Electron capture from hydrogen (n = 2) into Mg¹¹⁺ (n = 14)

An electron in ℝ³ has H = −½Δ − 12/r_A − 1/r_B in atomic units, with A and B fixed R apart. In ξ = (r_A+r_B)/R and η = (r_B−r_A)/R, the level 14rπ of MgH¹²⁺ has axial angular momentum m = 1, no node in ξ and 12 nodes in η, and 15tπ has one more in η (the names are those of the united atom). How close do their energies E come for 37 ≤ R ≤ 50?

Bounds are rounded outwards (lower ones down, upper ones up). Percentages and the tables' bounds on the gap come from the printed numbers.

A's n = 14 parabolic state with n₁ = 0, n₂ = 12 has E ≈ −18/49 − 1/R − 21/R² − 455.3/R³, and B's n = 2 state with n₂ = 0 has E ≈ −1/8 − 12/R + 72/R³. To order 1/R these uncertified curves meet at 11/(95/392) = 45.4, and with all their terms at 42.1. Their combinations have 12 + 0 = 12 or 13 nodes in η.

With E = −2p²/R², 2r_Ar_B(H−E) is the sum of X = −∂(ξ²−1)∂ + 1/(ξ²−1) + p²(ξ²−1) − 13Rξ on ξ > 1 and Y = −∂(1−η²)∂ + 1/(1−η²) + p²(1−η²) − 11Rη on |η| < 1. Both levels use X's lowest eigenvalue α, with Y's 13th or 14th β. Those never coincide, so 14rπ and 15tπ can't cross. As α + β grows with p and vanishes at a level, the level is above a trial energy exactly when α + β > 0 there. On Laguerre and Legendre series, X and Y are diagonal plus a sum of squares. Dropping the squares beyond a cut gives exact floors under α and β, and zeroing the coefficients beyond it gives ceilings.
At R = 41.8 and p = 19.1, 14rπ has α ≤ −499.5 and β ≤ 498.2, so α + β ≤ −1.3, and 15tπ has α ≥ −499.6 and β ≥ 501.6, so α + β ≥ 2. In Y, 364.8(1−η²) − 459.8η crests at η = −0.63 with the value 509.7, 11.5 above 14rπ's β ≈ 498.2, so the electron has to tunnel from B to A.

At 41.8, cuts at N Laguerre and L Legendre terms give:
N | L | 14rπ | 15tπ | apart by at least | time
3 | 24 | [−0.858, −0.410] | [−0.695, −0.374] | overlap | 20 ms
3 | 27 | [−0.632, −0.415] | [−0.537, −0.397] | overlap | 20 ms
3 | 30 | [−0.436, −0.417] | [−0.433, −0.410] | overlap | 20 ms
4 | 33 | [−0.42060, −0.41960] | [−0.41351, −0.41277] | 0.00609 | 20 ms
4 | 36 | [−0.41990, −0.41977] | [−0.41309, −0.41289] | 0.00668 | 20 ms
5 | 36 | [−0.41980, −0.41978] | [−0.41292, −0.41290] | 0.00686 | 30 ms

From 37 to 50 the two trade places. The last column has each one's probability (uncertified) of being on B's side of the crest in Y's potential.
R | 14rπ | 15tπ | gap ≤ | on B
37 | [−0.455, −0.454] | [−0.429, −0.428] | 0.027 | 0.80, 0.19
39 | [−0.439, −0.438] | [−0.423, −0.422] | 0.017 | 0.76, 0.22
41 | [−0.4242, −0.4241] | [−0.4163, −0.4162] | 0.0080 | 0.52, 0.44
41.8 | [−0.419784, −0.419783] | [−0.412904, −0.412903] | 0.00689 | 0.30, 0.66
43 | [−0.4153, −0.4152] | [−0.4063, −0.4062] | 0.0091 | 0.07, 0.89
45 | [−0.411, −0.410] | [−0.395, −0.394] | 0.017 | 0.01, 0.95
50 | [−0.403, −0.402] | [−0.367, −0.366] | 0.037 | <0.01, 0.95

A table says nothing between its rows, but the product RE falls as R grows, by the virial theorem. So on a stretch [x, y] the gap is at least (y × 15tπ's floor at y − x × 14rπ's ceiling at x)/y. For instance,
on [46.3, 50], (46.3×0.408 − 50×0.367)/50 ≥ 0.0108;
on [44.4, 46.3], (44.4×0.411 − 46.3×0.387)/46.3 ≥ 0.00713;
on [43.3, 44.4], (43.3×0.414 − 44.4×0.398)/44.4 ≥ 0.00574;
on [42.12, 42.61], (42.12×0.4183 − 42.61×0.4086)/42.61 ≥ 0.00488;
on [41.7, 42.12], (41.7×0.4202 − 42.12×0.4113)/42.12 ≥ 0.00470;
on [41.25, 41.7], (41.25×0.4226 − 41.7×0.4134)/41.7 ≥ 0.00463;
on [37.8, 39.7], (37.8×0.448 − 39.7×0.4206)/39.7 ≥ 0.00595;
on [37, 37.8], (37×0.454 − 37.8×0.427)/37.8 ≥ 0.0173.
11 stretches prove a gap of at least 0.00400, 23 stretches (0.7 s) prove 0.00630, and 47 stretches (1.4 s) prove 0.00675. So the least gap is in [0.00675, 0.00689], which fixes it to 2.1%; its top end is 5.5% of hydrogen's n = 2 binding energy.

The slopes of the two series differ by 11/R² − 42/R³ − 1582/R⁴ = 0.00520 at R = 41.8. With that, Landau–Zener theory (no bound) gives even odds of capture in one passage at the radial speed π(0.00689)²/(2 ln 2 × 0.00520) = 0.021.